Sums of squares for a spin-½ chain with XX, XZ and X terms

Each site n ∈ ℤ has a spin ½, with Pauli matrices Xₙ, Yₙ, Zₙ, and

H = Σₙ [−XₙXₙ₊₁ + 2 XₙZₙ₊₁ + 0.25 Xₙ].

Bound the ground-state energy per site, e, by writing H as a constant plus squares.

Bounds are rounded outwards (lower ones down, upper ones up), but values after ≈ are rounded to the nearest. Gaps come from the printed numbers.

Term by term, e ≥ −3.25. Anticommuting terms do better, with a term shared among its translates where that helps: (X₁Z₂ − X₂X₃ + X₂Z₃)² = 3, which leaves 0.25X₁, so e ≥ −0.25 − √3 ≥ −1.983.

A square A†A has a nonnegative mean, and a Pauli string's lies in [−1, 1]. Write ≃ for equality once summed over translates.
A = 8 + 2X₂ − Z₂ − iY₃ + 4X₁Z₂ − 3X₂X₃ + 4X₂Z₃ has A†A = 111 − 8X₁ + 32X₂ − 16Z₂ − 12X₃ + 16Z₃ + 64X₁Z₂ − 56X₂X₃ + 58X₂Z₃ ≃ 111 + 12X₁ − 56X₁X₂ + 122X₁Z₂.
The summand of H is then ≃ (1/61) A†A − 111/61 + (13/244) X₁ − (5/61) X₁X₂, so e ≥ −111/61 − 13/244 − 5/61 = −477/244 ≈ −1.9549.

A better choice:
B = 8 + 3X₂ − Z₂ + 2Z₃ + 4X₁Z₂ − 3X₂X₃ + 4X₂Z₃ has B†B = 119 − 8X₁ + 64X₂ − 16Z₂ − 18X₃ + 56Z₃ + 64X₁Z₂ − 48X₂X₃ + 76X₂Z₃ − 4Z₂Z₃ + 16X₁Z₂Z₃ ≃ 119 + 38X₁ + 40Z₁ − 48X₁X₂ + 140X₁Z₂ − 4Z₁Z₂ + 16X₁Z₂Z₃.
C = 10 − 2X₂ − 2Z₂ + 4X₁Z₂ − 8X₂X₃ + 7X₂Z₃ − 2X₂Z₃Z₄ has C†C = 241 − 16X₁ − 40X₂ − 40Z₂ + 32X₃ − 28Z₃ − 28Z₄ + 80X₁Z₂ − 160X₂X₃ + 140X₂Z₃ + 8Z₃Z₄ − 40X₂Z₃Z₄ ≃ 241 − 24X₁ − 96Z₁ − 160X₁X₂ + 220X₁Z₂ + 8Z₁Z₂ − 40X₁Z₂Z₃.
The summand of H is then ≃ (6/695) B†B + (1/278) C†C − 2633/1390 + (23/2780) X₁ − (7/695) X₁X₂ + (4/695) Z₁Z₂ + (4/695) X₁Z₂Z₃, so e ≥ −2633/1390 − 23/2780 − 7/695 − 4/695 − 4/695 = −5349/2780 ≈ −1.9241.

Matrix-product states of bond dimension χ give e ≤ −1.88443 (χ = 2) and −1.88469 (χ = 4 to 32). From its unrounded means, the best has ⟨B†B⟩ = 1.67 and ⟨C†C⟩ = 2.5. With their weights these contribute 0.0144 + 0.0090 = 0.0234 to its excess of about 0.0394 over −5349/2780, and the leftover strings the rest. The best product state found has −1.83254, which puts the correlation energy at about 0.05215. Gaps to −1.88469 below are fractions of that.

A semidefinite program finds the best squares built from all strings, of limited length, in a window of sites, with leftover terms of H bounded by their size:

most factors | most sites spanned | window | strings | e ≥ | gap | time
1 | 1 | 4 | 13 | −2.262 | 724% | 0.02 s
1 | 1 | 12 | 37 | −2.260 | 720% | 0.03 s
2 | 2 | 4 | 40 | −1.8905 | 11% | 0.04 s
2 | 2 | 10 | 112 | −1.8862 | 2.9% | 0.5 s
2 | 3 | 6 | 100 | −1.88524 | 1.1% | 0.3 s
3 | 3 | 4 | 112 | −1.8905 | 11% | 0.2 s
3 | 3 | 6 | 208 | −1.88486 | 0.33% | 3 s
2 | 3 | 10 | 184 | −1.88504 | 0.67% | 3 s

So −1.88486 ≤ e ≤ −1.88469. The lower bound comes from the row (3, 3, 6), by a separate certificate that is not printed. The row (2, 3, 6) falls from −1.88524 to −1.8862 when the squares may not use Xₙ anywhere, −1.8860 without Zₙ, −1.88560 without Yₙ, −1.88545 without XₙZₙ₊₁, −1.88545 without XₙYₙ₊₁, −1.88539 without XₙXₙ₊₁, −1.88538 without the identity and −1.88531 without ZₙYₙ₊₁. Other strings, which it uses no more than these, were not tested.

uncertified mean | best row's optimum | trial state
XₙXₙ₊₁ | 0.679 | 0.680
XₙZₙ₊₁ | −0.498 | −0.498
Xₙ | −0.837 | −0.838
Zₙ | 0.489 | 0.490
ZₙZₙ₊₁ | 0.120 | 0.121
XₙZₙ₊₁Zₙ₊₂ | −0.143 | −0.143